Raising a lower bound a few operators at a time: 9 electrons in 6 orbitals of the radical C[CH]C(C)Cl

The radical C₄H₈Cl (SMILES C[CH]C(C)Cl, with its heavy atoms numbered from the left). Bond lengths in Å: C3–Cl 1.95. We keep 9 electrons in 6 atom-centred combinations of ROHF/6-31G orbitals of the doublet, and freeze the other 40. They are 1 = s(Cl), 2 = sp(C3→Cl), 3 = sp(Cl→C3), 4 = p(Cl), 5 = p′(Cl), 6 = p(C2).

Let a_p and b_p remove an up and a down electron from orbital p, and E_pq = a_p†a_q + b_p†b_q. Then H = Σ h_pq E_pq + ½ Σ (pq|rs) (E_pq E_rs − δ_qr E_ps) is defined by these rounded integrals, with h_pq = h_qp and (pq|rs) = (qp|rs) = (rs|pq). Any others are set to zero. That can drop small repulsion integrals, apart from their mean field, which we add to h. With that and the rounding, this H is only a model of the active space. Energies are in millihartree.
h11 = −4379, h22 = −2728, h33 = −3999, h44 = −3795, h55 = −3787, h66 = −1927, h12 = −116, h13 = −285, h14 = −13, h16 = −20, h23 = −294, h24 = 4, h25 = −2, h26 = −115, h34 = −11, h35 = −1, h36 = −35, h46 = −24, h56 = −3
(11|11) = 602, (11|22) = 263, (11|33) = 514, (11|44) = 520, (11|55) = 519, (11|66) = 173, (22|22) = 704, (22|33) = 359, (22|44) = 281, (22|55) = 282, (22|66) = 305, (33|33) = 596, (33|44) = 488, (33|55) = 487, (33|66) = 204, (44|44) = 523, (44|55) = 465, (44|66) = 187, (55|55) = 522, (55|66) = 182, (66|66) = 567
(12|12) = 3, (13|13) = 85, (14|14) = 107, (15|15) = 107, (23|23) = 11, (25|25) = 2, (26|26) = 4, (34|34) = 39, (35|35) = 39, (45|45) = 29
(11|12) = 14, (11|13) = −33, (11|16) = 4, (11|23) = −3, (11|36) = 3, (11|46) = −3, (22|12) = −29, (22|13) = 57, (22|14) = −2, (22|23) = 6, (22|25) = 2, (22|26) = −13, (22|34) = −2, (22|36) = 5, (22|46) = 3, (33|12) = 5, (33|13) = 60, (33|16) = 3, (33|23) = 20, (33|25) = 2, (33|26) = −2, (33|36) = 5, (44|12) = 7, (44|13) = 22, (44|16) = 3, (44|23) = 6, (44|36) = 4, (55|12) = 7, (55|13) = 22, (55|16) = 3, (55|23) = 6, (55|36) = 4, (66|12) = −9, (66|13) = 22, (66|14) = 14, (66|16) = −5, (66|24) = 5, (66|26) = −4, (66|34) = 10, (66|36) = 5, (66|46) = −4
(12|13) = −9, (13|23) = 14, (13|36) = 2, (13|46) = 2, (14|16) = −2, (14|24) = 4, (14|34) = 26, (14|36) = 2, (14|46) = 2, (15|25) = 4, (15|35) = 26, (24|34) = 2, (25|35) = 2, (26|34) = 2

E₀ is the lowest energy of this finite-basis H for 9 electrons with total spin 1/2. ⟨H⟩ is linear in the moments γ_pq = ⟨E_pq⟩ and Γ(pq|rs) = ⟨E_pq E_rs⟩ − δ_qr γ_ps, the spin-free one- and two-electron reduced density matrices (RDMs). As H is real, we can take the state to be real, with γ_pq = γ_qp and Γ(pq|rs) = Γ(rs|pq) = Γ(qp|sr). Minimizing ⟨H⟩ over all values of the moments that meet a chosen set of necessary conditions is a semidefinite program, and gives a lower bound (the variational 2-RDM method, or bootstrap).

Our operators are the excitations E_pq, the triplet excitations M_pq = √6 b_p†a_q, the singlet pairs S_pq = b_q a_p + b_p a_q, the triplet pairs T_pq = √6 a_q a_p, the hole pairs S† and T†, and c_p = √2 a_p and c†. The square roots only clear fractions. Averaging a state over all directions of its spin leaves γ and Γ unchanged, so we always do so, for trial states too. Then γ and Γ determine the averages of our operators' products. Normal ordering gives
⟨E_pq†E_rs⟩ = δ_pr γ_qs + Γ(qp|rs)
⟨T_pq†T_rs⟩ = Γ(pr|qs) − Γ(ps|qr)
For holes, add 2δ_pq w_rs + 2δ_rs w_pq − δ_ps w_rq − δ_rq w_ps to each Γ(pq|rs), where w = δ − γ.

The N-representability conditions that we impose are:
- Sum rules, two for the number of electrons and one for the total spin: Σ γ_pp = 9, Σ_r Γ(pq|rr) = 8γ_pq and Σ Γ(pq|qp) = −24.
- Box bounds: 0 ≤ γ_pp ≤ 2, 0 ≤ Γ(pp|qq) ≤ 4, and any other γ is within ±1 and Γ within ±2.
- ⟨A†A⟩ ≥ 0 for each single operator A above.
- The square O†O has ⟨O†O⟩ ≥ 0 for every real combination O of the operators in a chosen basis, so that their moment matrix ⟨A†B⟩ is positive semidefinite. It has a block for each type of operator, and the constant 1 counts as type E. Complete blocks give the P (S, T), Q (S†, T†) and G (E, M) conditions.

This H is small enough to diagonalize, so we do that first. To make a trial state, we take the main kets of the exact lowest state, and optimize and round their amplitudes. This trial state, which we don't normalize, gives an upper bound. In its kets, pq creates the singlet pair a_p†b_q† + a_q†b_p†, pp creates a_p†b_p†, and a lone p creates a_p†.
ψ = 200|11 33 44 55 6⟩ + 165|11 23 44 55 6⟩ + 95|11 22 44 55 6⟩ + 71|11 33 44 55 2⟩ − 62|11 22 44 55 3⟩ − 46|11 44 55 66 3⟩ − 33|11 26 44 55 3⟩ − 24|11 44 55 66 2⟩ − 20|11 33 55 66 4⟩ − 14|11 23 55 66 4⟩ + 14|11 33 46 55 2⟩ − 8|11 22 46 55 3⟩ + 8|33 44 55 66 1⟩ + 7|26 33 44 55 1⟩ − 6|22 33 44 55 6⟩ − 5|11 22 55 66 4⟩ − 5|13 22 44 55 6⟩ + 4|16 22 44 55 3⟩ + 4|23 44 55 66 1⟩ − 3|11 22 33 44 6⟩ − 3|11 22 33 55 6⟩ − 3|11 34 55 66 2⟩ + 2|11 33 55 66 2⟩ − 2|12 33 44 55 6⟩ + 2|33 44 55 66 2⟩ + |13 44 55 66 2⟩ + |22 44 55 66 1⟩
Its energy is U ≈ −19442.053, and its correlation energy, counted from the determinant of its most occupied natural orbitals, is 18.4. The orbitals hold 2.00, 0.77, 1.28, 1.99, 2.00 and 0.96 electrons. By the gap we mean U minus the lower bound, and by a gain or loss a rise or fall of the lower bound. We also solve with complete blocks beforehand, and use that bound and E₀ to judge our progress and decide when to stop.

We start from 57 operators, and add 6 by a quick search that, after each solve, takes the candidate with the highest estimated gain per operator. That gives this basis:
Complete blocks: M, S†
Block S: S22, S23, S26, S36, S46, S66
The bound is then −19448.62.

At each step we look for single operators or small groups that would rule out the current minimizer, and shortlist them, mainly by cheap estimates that use ψ. We try each candidate by solving again, and keep the one that raises the bound most per operator. Those that we show or work through are picked afterwards: the winner, and a sample that favours large gains and violations. Choices are made before rounding, and ties or very near ties are broken arbitrarily. Gains, losses and computed bounds follow from the rounded gaps, so a very small gain or loss shows as zero. Moments, matrix entries, weights and other diagnostics are each rounded from unrounded values, so they can disagree in the last digits, or show as zero when small. Numbers are computed in floating point unless they are called proved. Proved bounds are rounded outwards, and the windows between them come from the printed numbers, as do percentages. By the minimizer we mean the optimal moments, taken near their analytic centre if they aren't unique.

The dual solution is a certificate: it writes ⟨H⟩ as the bound plus nonnegative terms, such as weighted squares. A term's slack is its value in ψ, so the slacks add up to the gap and show where the bound, or ψ, falls short. In a tight certificate, an operator's square can therefore have a large weight only if the operator nearly annihilates ψ. A certificate's split into squares isn't unique, so squares that we quote in different places can come from different splits. In tables, O combines the new operators, and perhaps some already in the basis, so that its square has a negative average at the minimizer.

Step 1. The gap is 6.57. We try 21 candidates, and show 8.
Slack in each block or other part of the certificate, leaving out any that rounds to zero: single operators 0.9, M 4.1, S 0.9, S† 0.7.
Terms with most slack, taking at most one from each block: the square of M62 + 0.94 M55 − 0.71 M63 + 0.7 M44 + … with weight 11 has 2.0; the square of S66 − 0.53 S26 − 0.22 S46 + 0.19 S36 + … with weight 52 has 0.7.
add | O | ⟨O†O⟩ | in ψ | gain
E42, E62 | E42 + 0.1 E62 | −0.0052 | 0.0010 | 0.18
S12 | S22 − 0.5 S23 − 0.4 S26 − 0.1 S12 | −0.0057 | 0.0045 | 0.25
S33 | S23 − 0.7 S22 − 0.6 S33 | −0.030 | 0.018 | 0.69
S44 | S66 − 0.6 S26 − 0.22 S46 + 0.17 S36 + 0.08 S22 + 0.02 S44 | −0.0014 | 0.013 | 0.07
S56 | S66 − 0.6 S26 + 0.2 S36 − 0.2 S46 − 0.07 S56 | −0.0028 | 0.015 | 0.07
T14†, T34† | T14† − T34† | −0.061 | 0.0066 | 0.51
T14†, T34†, T46† | T34† − 0.8 T14† + 0.8 T46† | −0.11 | 0.007 | 0.72
T34†, T46† | T34† + T46† | −0.063 | 0.0068 | 0.23
We keep S33, which takes a singlet pair from sp(Cl→C3). The operator S33 − 1.3 S23 takes an electron from the antibonding combination of sp(Cl→C3) and sp(C3→Cl), φ3 − 1.3φ2 (where φ_p is orbital p), which holds only 0.12 electrons. So its square averages to only 0.16 in ψ, against 1.4 for S33 alone. The new certificate has S33 in the square of S23 + 0.81 S66 − 0.71 S22 − 0.54 S33 + …, with weight 22.

Step 2. The gap is 5.88. We try 19 candidates, and show 9.
The minimizer has Γ(33|44) = 2.48 (2.55 in ψ) and γ66 = 0.976 (0.959 in ψ). For A = T34†, B = T46† and C = T14†,
⟨A†A⟩ = 6 − 3γ33 − 3γ44 + Γ(33|44) − Γ(34|43) = 0
⟨A†B⟩ = 3γ36 + Γ(34|46) − Γ(36|44) = −0.031, ⟨B†B⟩ = 6 − 3γ44 − 3γ66 + Γ(44|66) − Γ(46|64) = 0.00
⟨A†C⟩ = −3γ13 + Γ(13|44) − Γ(14|43) = 0.028, ⟨B†C⟩ = 3γ16 + Γ(14|46) − Γ(16|44) = 0.01, ⟨C†C⟩ = 6 − 3γ11 − 3γ44 + Γ(11|44) − Γ(14|41) = 0
So O = A + 0.8B − 0.7C has ⟨O†O⟩ = −0.10, against 0.007 in ψ.
Adding T14†, T34† and T46† gains 0.72.
Other candidates:
add | O | ⟨O†O⟩ | in ψ | gain
E33, E42, E62 | E42 + 0.1 E62 + 0.03 E33 | −0.0056 | 0.0015 | 0.29
E42, E62 | E42 + 0.1 E62 | −0.0050 | 0.0010 | 0.23
S12 | S23 − 0.8 S22 − 0.54 S33 + 0.1 S12 | −0.0056 | 0.013 | 0.28
S13 | S23 − 0.75 S22 − 0.55 S33 + 0.1 S13 | −0.0045 | 0.011 | 0.20
S44 | S66 + 0.7 S22 − 0.68 S26 − 0.3 S23 − 0.23 S46 + 0.02 S44 | −0.00085 | 0.018 | 0.05
S56 | S66 − 0.56 S26 + 0.38 S23 − 0.3 S33 − 0.2 S46 − 0.06 S56 | −0.0022 | 0.016 | 0.05
T14†, T34† | T14† − T34† | −0.055 | 0.0066 | 0.50
T34†, T46† | T34† + T46† | −0.061 | 0.0068 | 0.23
We keep S12, which takes a singlet pair from s(Cl) and sp(C3→Cl). The new certificate has S12 in the square of S23 − 0.88 S22 − 0.48 S33 + 0.11 S12 + …, with weight 28, and its cross terms with S12 supply −11 of the coefficient −58 of Γ(12|22) in ⟨H⟩.

Step 3. The gap is 5.60. We try 17 candidates, and show 7.
The minimizer has Γ(24|42) = −0.790 (−0.769 in ψ; coefficient 0 in ⟨H⟩). For A = E42, B = E62 and C = E33,
⟨A†A⟩ = γ22 + Γ(24|42) = 0
⟨A†B⟩ = Γ(24|62) = −0.057, ⟨B†B⟩ = γ22 + Γ(26|62) = 0.67
⟨A†C⟩ = Γ(24|33) = −0.08, ⟨B†C⟩ = Γ(26|33) = 0.45, ⟨C†C⟩ = γ33 + Γ(33|33) = 1.99
So O = A + 0.1B + 0.03C has ⟨O†O⟩ = −0.0050, against 0.0015 in ψ.
Adding E33, E42 and E62 gains 0.26.
Other candidates:
add | O | ⟨O†O⟩ | in ψ | gain
S11 | S22 − 0.97 S23 + 0.4 S33 − 0.18 S26 − 0.1 S12 + 0.03 S11 | −0.0021 | 0.0059 | 0.07
S16 | S66 − 0.5 S26 + 0.3 S23 − 0.23 S33 − 0.22 S46 + 0.08 S16 | −0.0035 | 0.015 | 0.16
S44 | S66 − 0.62 S26 + 0.39 S22 − 0.23 S46 − 0.13 S33 + 0.02 S44 | −0.00046 | 0.016 | 0.06
S56 | S66 − 0.6 S26 − 0.22 S46 + 0.2 S36 + 0.08 S22 − 0.05 S56 | −0.0013 | 0.017 | 0.05
T14†, T34† | T14† − T34† | −0.055 | 0.0066 | 0.50
T14†, T34†, T46† | T34† − 0.8 T14† + 0.7 T46† | −0.089 | 0.0067 | 0.68
We keep T14† and T34†. Since T34† puts an electron into the nearly full p(Cl), it nearly annihilates ψ, and its square averages to only 0.0066 there. The new certificate has T34† in the square of T34† − 0.34 T14†, with weight 58, and its cross terms with T34† supply 39 of the coefficient 52 of Γ(14|43) in ⟨H⟩.

Step 4. The gap is 5.10. We try 31 candidates.
As a check, we then solve for each operator not yet in block S, with these gains: S11 → 0.08; S13 → 0.05; S14 → 0.00; S15 → 0.00; S16 → 0.12; S24 → 0.00; S25 → 0.02; S34 → 0.00; S35 → 0.01; S44 → 0.05; S45 → 0.00; S55 → 0.02; S56 → 0.07.
And for each not yet in block T†: T12† → 0.09; T13† → 0.07; T15† → 0.02; T16† → 0.03; T23† → 0.08; T24† → 0.15; T25† → 0.01; T26† → 0.25; T35† → 0.01; T36† → 0.32; T45† → 0.01; T46† → 0.18; T56† → 0.00.
The best of these is also the best of our candidates. We keep T36†, which puts a triplet pair into sp(Cl→C3) and p(C2).

Step 5. The gap is 4.78. We try 30 candidates, and show 9.
Terms with most slack: the square of M32 + 0.93 M55 − 0.85 M33 + 0.85 M62 + … with weight 12 has 1.0; the square of S34† + 0.84 S24† − 0.82 S36† − 0.78 S33† + … with weight 17 has 0.6.
(a) The minimizer has Γ(33|44) = 2.50 (2.55 in ψ) and Γ(34|43) = −1.250 (−1.274 in ψ; coefficient 39 in ⟨H⟩). For A = T15† and B = T34†,
⟨A†A⟩ = 6 − 3γ11 − 3γ55 + Γ(11|55) − Γ(15|51) = 0
⟨A†B⟩ = Γ(13|54) − Γ(14|53) = 0.0068, ⟨B†B⟩ = 6 − 3γ33 − 3γ44 + Γ(33|44) − Γ(34|43) = 0.001
So O = A − 0.9B has ⟨O†O⟩ = −0.011, against 0.0053 in ψ.
Adding T15† gains 0.02.
(b) The minimizer has Γ(33|46) = 0.27 (0.14 in ψ; coefficient 0 in ⟨H⟩). For A = E46, B = E33 and C = E66,
⟨A†A⟩ = γ66 + Γ(46|64) = 0.039
⟨A†B⟩ = Γ(33|46) = 0.273, ⟨B†B⟩ = γ33 + Γ(33|33) = 1.98
⟨A†C⟩ = Γ(46|66) = 0.115, ⟨B†C⟩ = Γ(33|66) = 1.24, ⟨C†C⟩ = γ66 + Γ(66|66) = 1.05
So O = A − 0.26B + 0.2C has ⟨O†O⟩ = −0.010, against 0.022 in ψ.
Adding E33, E46 and E66 gains 0.19.
(c) The minimizer has γ26 = 0.349 (0.324 in ψ; coefficient −230 in ⟨H⟩) and γ22 = 0.787 (0.774 in ψ). For A = T23† and B = T36†,
⟨A†A⟩ = 6 − 3γ22 − 3γ33 + Γ(22|33) − Γ(23|32) = 0.080
⟨A†B⟩ = 3γ26 + Γ(23|36) − Γ(26|33) = 0.348, ⟨B†B⟩ = 6 − 3γ33 − 3γ66 + Γ(33|66) − Γ(36|63) = 1.27
So O = A − 0.3B has ⟨O†O⟩ = −0.015, against 0.0095 in ψ.
Adding T23† gains 0.24.
Gains from other candidates: S11 → 0.07; S13 → 0.05; S44 → 0.04; T13† → 0.09; T35† → 0.03; T46† → 0.10.
We keep T23†, which puts a triplet pair into sp(C3→Cl) and sp(Cl→C3). The new certificate has T23† in the square of T23† − 0.27 T36† − 0.11 T34† + 0.05 T14†, with weight 27, and its cross terms with T23† supply −43 of the coefficient −230 of γ26 in ⟨H⟩.

Step 6. The gap is 4.54. We try 30 candidates, and show 14.
(a) The minimizer has Γ(24|42) = −0.785 (−0.769 in ψ; coefficient 0 in ⟨H⟩). For A = E42 and B = E33,
⟨A†A⟩ = γ22 + Γ(24|42) = 0
⟨A†B⟩ = Γ(24|33) = −0.077, ⟨B†B⟩ = γ33 + Γ(33|33) = 1.98
So O = A + 0.04B has ⟨O†O⟩ = −0.0030, against 0.0032 in ψ.
Adding E33 and E42 gains 0.10.
(b) The minimizer has γ26 = 0.349 (0.324 in ψ; coefficient −230 in ⟨H⟩) and Γ(44|55) = 3.94 (3.98 in ψ). For A = T23†, B = T45† and C = T36†,
⟨A†A⟩ = 6 − 3γ22 − 3γ33 + Γ(22|33) − Γ(23|32) = 0.092
⟨A†B⟩ = Γ(24|35) − Γ(25|34) = 0.007, ⟨B†B⟩ = 6 − 3γ44 − 3γ55 + Γ(44|55) − Γ(45|54) = 0
⟨A†C⟩ = 3γ26 + Γ(23|36) − Γ(26|33) = 0.340, ⟨B†C⟩ = Γ(34|65) − Γ(35|64) = −0.013, ⟨C†C⟩ = 6 − 3γ33 − 3γ66 + Γ(33|66) − Γ(36|63) = 1.26
So O = A − B − 0.3C has ⟨O†O⟩ = −0.020, against 0.0095 in ψ.
Adding T45† gains 0.00.
(c) The minimizer has Γ(33|46) = 0.26 (0.14 in ψ; coefficient 0 in ⟨H⟩). For A = E46, B = E33 and C = E66,
⟨A†A⟩ = γ66 + Γ(46|64) = 0.0352
⟨A†B⟩ = Γ(33|46) = 0.258, ⟨B†B⟩ = γ33 + Γ(33|33) = 1.98
⟨A†C⟩ = Γ(46|66) = 0.110, ⟨B†C⟩ = Γ(33|66) = 1.236, ⟨C†C⟩ = γ66 + Γ(66|66) = 1.05
So O = A − 0.24B + 0.2C has ⟨O†O⟩ = −0.0072, against 0.017 in ψ.
Adding E33, E46 and E66 gains 0.13.
Gains from other candidates: S11 → 0.07; S13 → 0.03; S44 → 0.03; S56 → 0.04; T12† → 0.22; T13† → 0.10; T15† → 0.01; T16† → 0.05; T24† → 0.03; T46† → 0.11; T56† → 0.00.
We keep T12†, which puts a triplet pair into s(Cl) and sp(C3→Cl). Since T12† puts an electron into the nearly full s(Cl), it nearly annihilates ψ, and its square averages to only 0.0029 there. The new certificate has T12† in the square of T23† − 0.86 T12† + 0.66 T14† − 0.21 T36† + …, with weight 28, and its cross terms with T12† supply −143 of the coefficient −570 of γ13 in ⟨H⟩.

Step 7. The gap is 4.32. We try 29 candidates, and show 5.
Slack by part: single operators 0.32, M 2.17, S 0.64, S† 0.69, T† 0.50.
Gains from some candidates: E33, E46 and E66 → 0.16; S44 → 0.03; T45† → 0.00; T46† → 0.16; T56† → 0.00.
A larger group can help where its members can't. So when progress is slow, we may also add many of a block's operators at once, and repeatedly drop those that the certificate needs least. Of the groups along the way that are small enough for one step (never over 14) and keep over 15% of the gain that the pruning starts with, we take the one that gains most per operator. Blocks that are hardly violated or lack fewer than four operators are left out. A dash means that the operators added gain too little to be worth pruning, or that pruning left no such group.
block | lowest eigenvalue if complete | missing operators | gain from all | group left by pruning | its gain | per operator
E | −0.044 | 37 | 3.12 | E23, E32, E33, E36, E46, E62, E66 | 1.98 | 0.28
S | −0.0043 | 13 | 0.31 | – | – | –
T | −0.0057 | 15 | 0.03 | – | – | –
T† | −0.026 | 10 | 1.11 | T13†, T16†, T24†, T26†, T35†, T46†, T56† | 1.06 | 0.15
We keep E23, E32, E33, E36, E46, E62 and E66.

Step 8. The gap is 2.338. We try 31 candidates, and show 11.
Slack by part: single operators 0.08, E 0.32, M 0.83, S 0.33, S† 0.67, T† 0.11.
Terms with most slack: the square of M32 − 0.95 M33 − 0.64 M23 + 0.36 M11 + … with weight 49 has 0.5; the square of S66† − 0.74 S22† − 0.66 S24† − 0.63 S23† + … with weight 28 has 0.38.
(a) The minimizer has Γ(33|46) = 0.19 (0.14 in ψ; coefficient 0 in ⟨H⟩) and Γ(36|63) = −0.754 (−0.726 in ψ; coefficient 0 in ⟨H⟩). For A = E46, B = E36, C = E26 and D = E33,
⟨A†A⟩ = γ66 + Γ(46|64) = 0.02297
⟨A†B⟩ = Γ(36|64) = −0.03168, ⟨B†B⟩ = γ66 + Γ(36|63) = 0.2056
⟨A†C⟩ = Γ(26|64) = 0.0857, ⟨B†C⟩ = Γ(26|63) = −0.3723, ⟨C†C⟩ = γ66 + Γ(26|62) = 0.810
⟨A†D⟩ = Γ(33|46) = 0.1900, ⟨B†D⟩ = γ36 + Γ(33|36) = −0.0208, ⟨C†D⟩ = Γ(26|33) = 0.444, ⟨D†D⟩ = γ33 + Γ(33|33) = 1.999
So O = A + 0.44B + 0.17C − 0.13D has ⟨O†O⟩ = −0.0011, against 0.0047 in ψ.
Adding E26 gains 0.148.
(b) The minimizer has Γ(44|66) = 1.887 (1.902 in ψ) and Γ(36|44) = −0.038 (−0.047 in ψ; coefficient 8 in ⟨H⟩). For A = T46† and B = T34†,
⟨A†A⟩ = 6 − 3γ44 − 3γ66 + Γ(44|66) − Γ(46|64) = 0
⟨A†B⟩ = 3γ36 + Γ(34|46) − Γ(36|44) = −0.011, ⟨B†B⟩ = 6 − 3γ33 − 3γ44 + Γ(33|44) − Γ(34|43) = 0.005
So O = A + 0.8B has ⟨O†O⟩ = −0.014, against 0.0044 in ψ.
Adding T46† gains 0.131.
(c) The minimizer has γ22 = 0.780 (0.774 in ψ) and Γ(23|62) = 0.311 (0.291 in ψ; coefficient 0 in ⟨H⟩). For A = T23† and B = T26†,
⟨A†A⟩ = 6 − 3γ22 − 3γ33 + Γ(22|33) − Γ(23|32) = 0.0864
⟨A†B⟩ = −3γ36 + Γ(22|36) − Γ(23|62) = −0.386, ⟨B†B⟩ = 6 − 3γ22 − 3γ66 + Γ(22|66) − Γ(26|62) = 1.62
So O = A + 0.24B has ⟨O†O⟩ = −0.0056, against 0.012 in ψ.
Adding T26† gains 0.046.
Gains from other candidates: the constant → 0.037; E12 → 0.011; E16, E22 and E44 → 0.292; E31 → 0.063; E52 → 0.012; S11 → 0.043; S13 and S56 → 0.087; S55 → 0.011.
We keep E26, which moves an electron from p(C2) to sp(C3→Cl).

Step 9. The gap is 2.190. We try 29 candidates, and show 9.
add | O | ⟨O†O⟩ | in ψ | gain
E22, E44 | E22 + E36 + 0.8 E33 − 0.8 E66 − 0.6 E44 + 0.4 E62 | −0.0095 | 0.021 | 0.146
E34 | (no short one found with round coefficients and a sizeable violation) | – | – | 0.142
E42 | E42 − 0.6 E46 + 0.1 E33 | −0.0030 | 0.0047 | 0.056
E52 | E52 + 0.5 E36 + 0.24 E26 − 0.07 E66 + 0.04 E62 | −0.0017 | 0.0046 | 0.014
S11 | S22 − 0.7 S23 − 0.27 S26 + 0.17 S33 − 0.1 S12 + 0.02 S11 | −0.0011 | 0.0036 | 0.040
S56 | S22 − 0.83 S66 − 0.53 S23 + 0.17 S46 − 0.1 S12 + 0.04 S56 | −0.00038 | 0.0081 | 0.024
T13† | T13† + 0.8 T34† + 0.08 T36† | −0.0021 | 0.00087 | 0.035
T24† | T34† + 0.2 T24† + 0.04 T36† | −0.00087 | 0.00031 | 0.018
T46† | T46† + 0.7 T34† | −0.0082 | 0.0034 | 0.091
We keep E34, which moves an electron from p(Cl) to sp(Cl→C3).

Step 10. The gap is 2.048. We try 31 candidates, and show 10.
add | O | ⟨O†O⟩ | in ψ | gain
E16, E22, E44 | E16 − 0.7 E46 − 0.3 E22 − 0.3 E36 + 0.12 E44 + 0.1 E23 | −0.0035 | 0.0058 | 0.256
E22, E42, E44 | E42 − 0.8 E46 − 0.1 E22 − 0.1 E36 + 0.1 E44 | −0.0060 | 0.0015 | 0.216
E22, E44 | E22 + 0.9 E36 + 0.8 E33 − 0.8 E66 − 0.57 E44 + 0.4 E62 | −0.0072 | 0.014 | 0.205
E42 | E42 − 0.4 E46 + 0.06 E62 + 0.05 E33 | −0.0038 | 0.00078 | 0.043
S11 | S22 − 0.67 S23 − 0.28 S26 + 0.14 S33 − 0.1 S12 + 0.02 S11 | −0.0013 | 0.0036 | 0.039
S24 | S22 − 0.5 S23 − 0.24 S26 − 0.12 S36 − 0.08 S12 + 0.03 S24 | −0.00031 | 0.0040 | 0.011
S55 | S22 − 0.66 S23 − 0.28 S26 + 0.135 S33 − 0.09 S12 + 0.01 S55 | −0.00020 | 0.0042 | 0.009
T13† | T13† + 0.8 T34† + 0.08 T36† | −0.0022 | 0.00087 | 0.036
T46† | T46† + 0.7 T34† | −0.0075 | 0.0034 | 0.064
T56† | T34† − 0.8 T56† + 0.06 T36† | −0.0028 | 0.00068 | 0.002
We keep E22 and E44.

Step 11. The gap is 1.843. We try 29 candidates, and show 6.
add | O | ⟨O†O⟩ | in ψ | gain
E16 | E16 + 0.4 E33 − 0.35 E32 − 0.3 E22 + 0.2 E23 − 0.1 E66 | −0.0028 | 0.0034 | 0.051
E31 | (no short one found with round coefficients and a sizeable violation) | – | – | 0.086
E31, E42, E56 | E56 − 0.8 E42 + 0.24 E22 − 0.21 E44 + 0.2 E32 + 0.03 E31 | −0.0010 | 0.0027 | 0.103
E42 | E42 − 0.6 E46 − 0.07 E36 + 0.07 E62 + 0.06 E33 | −0.0011 | 0.00044 | 0.011
E42, E43 | E42 − 0.6 E43 − 0.5 E46 + 0.07 E33 | −0.0030 | 0.0012 | 0.056
T24† | T34† + 0.5 T24† | −0.0030 | 0.00042 | 0.022
We keep E31, which moves an electron from s(Cl) to sp(Cl→C3).

Step 12. The gap is 1.757. We try 25 candidates, and show 6.
add | O | ⟨O†O⟩ | in ψ | gain
E16 | E16 + 0.4 E33 − 0.35 E32 − 0.3 E22 + 0.2 E23 − 0.1 E66 | −0.0028 | 0.0034 | 0.054
E42, E43 | E42 − 0.6 E43 − 0.5 E46 + 0.07 E33 | −0.0029 | 0.0012 | 0.062
S13 | S66 − 0.4 S26 − 0.15 S46 + 0.1 S12 − 0.08 S13 + 0.03 S33 | −0.00071 | 0.0023 | 0.066
S16 | S66 − 0.4 S26 − 0.15 S46 + 0.05 S16 + 0.03 S33 | −0.0013 | 0.0020 | 0.064
T24† | T34† + 0.5 T24† | −0.0031 | 0.00042 | 0.019
T45† | T45† − 0.7 T23† + 0.2 T36† | −0.0083 | 0.0041 | 0.002
We keep S13, which takes a singlet pair from s(Cl) and sp(Cl→C3). The operator S13 − 1.3 S12 takes an electron from the antibonding combination of sp(Cl→C3) and sp(C3→Cl), φ3 − 1.3φ2, which holds only 0.12 electrons. So its square averages to only 0.31 in ψ, against 1.3 for S13 alone. The new certificate has S13 in the square of S66 − 0.41 S26 + 0.22 S33 − 0.16 S46 + 0.1 S12 − 0.08 S13 + …, with weight 33, and its cross terms with S13 supply 0.82 of the coefficient 4 of Γ(14|36) in ⟨H⟩.

With 20 operators added, the bound is −19443.744 and the gap is 1.691. We stop here to keep the program small.

Gains from completing one block: E → 0.532; S → 0.104; T → 0.000; T† → 0.293.
Completing every block, which gives all of P, Q and G, would leave a gap of 1.017. Adding the T1 and T2 conditions as well, ⟨O†O + OO†⟩ ≥ 0 for every cubic O, would leave 0.167.

A cheaper search takes the candidate with the highest score per operator at each step, without trying the others. Let −v be the lowest eigenvalue that the candidate's block would have at the minimizer, and s the average in ψ of that eigenvector's square. To offset the factors √6, we divide the violations in blocks M, T and T† by 3 before comparing them. From the same start, each score picks up to 14 operators, and stops sooner if it finds no candidate that fits. These are its picks, and the gap after each:
By the violation v: S33 → 5.88; S12 → 5.60; T14†, T34† and T46† → 4.92; T45† → 4.91; T23† and T36† → 4.42; T35† and T56† → 4.03; T24† → 3.90; T26† → 3.74; T12† → 3.42; T15† → 3.40.
By the relative violation v/(v + s): S33 → 5.88; S12 → 5.60; T14† and T15† → 5.60; T25† → 5.56; T35† → 5.54; T45† → 5.53; T46† → 5.50; T56† → 5.49; T13† → 5.37; T34† → 4.10; T23† → 4.01; T36† → 3.76; T12† → 3.59.
By their product v²/(v + s): S33 → 5.88; T14†, T34† and T46† → 5.16; T35† and T56† → 4.71; T16† → 4.55; T15† → 4.40; T45† → 4.35; S13 → 4.20; E32, E33, E46 and E66 → 3.96.
The search above, which also added many operators at once and pruned them, left 2.338 after 14 operators.

The sum-of-squares certificate for the conditions that we chose, rounded to rational numbers and verified in exact arithmetic, proves E₀ ≥ −19443.745. These are some of its main squares:
weight | operator | slack
229 | S13† + 0.26 S23† + 0.24 S33† + 0.08 S22† + … | 0.01
73 | M32 − 0.66 M33 − 0.44 M23 + 0.34 M22 + … | 0.32
59 | E33 − 0.94 E66 − 0.54 E32 + 0.47 E36 + … | 0.19
54 | M13 − 0.38 M55 + 0.3 M33 + 0.2 M23 + … | 0.03
21 | E22 + 0.7 E46 + 0.48 E32 − 0.41 E44 + … | 0.05
15 | S22 − 0.63 S23 − 0.19 S26 + 0.12 S33 + … | 0.08
The operator S23† + 0.8 S22† puts an electron into the bonding combination of sp(Cl→C3) and sp(C3→Cl), φ3 + 0.8φ2, which already holds 1.94 electrons. So its square averages to only 0.050 in ψ, against 1.0 for S23† alone.

With the trial state, we have proved −19443.745 ≤ E₀ ≤ −19442.052, a window of 1.693, or 9.2% of ψ's correlation energy. Our earlier diagonalization gave E₀ ≈ −19442.213, so the lower bound is off by 1.532 and the upper by 0.161.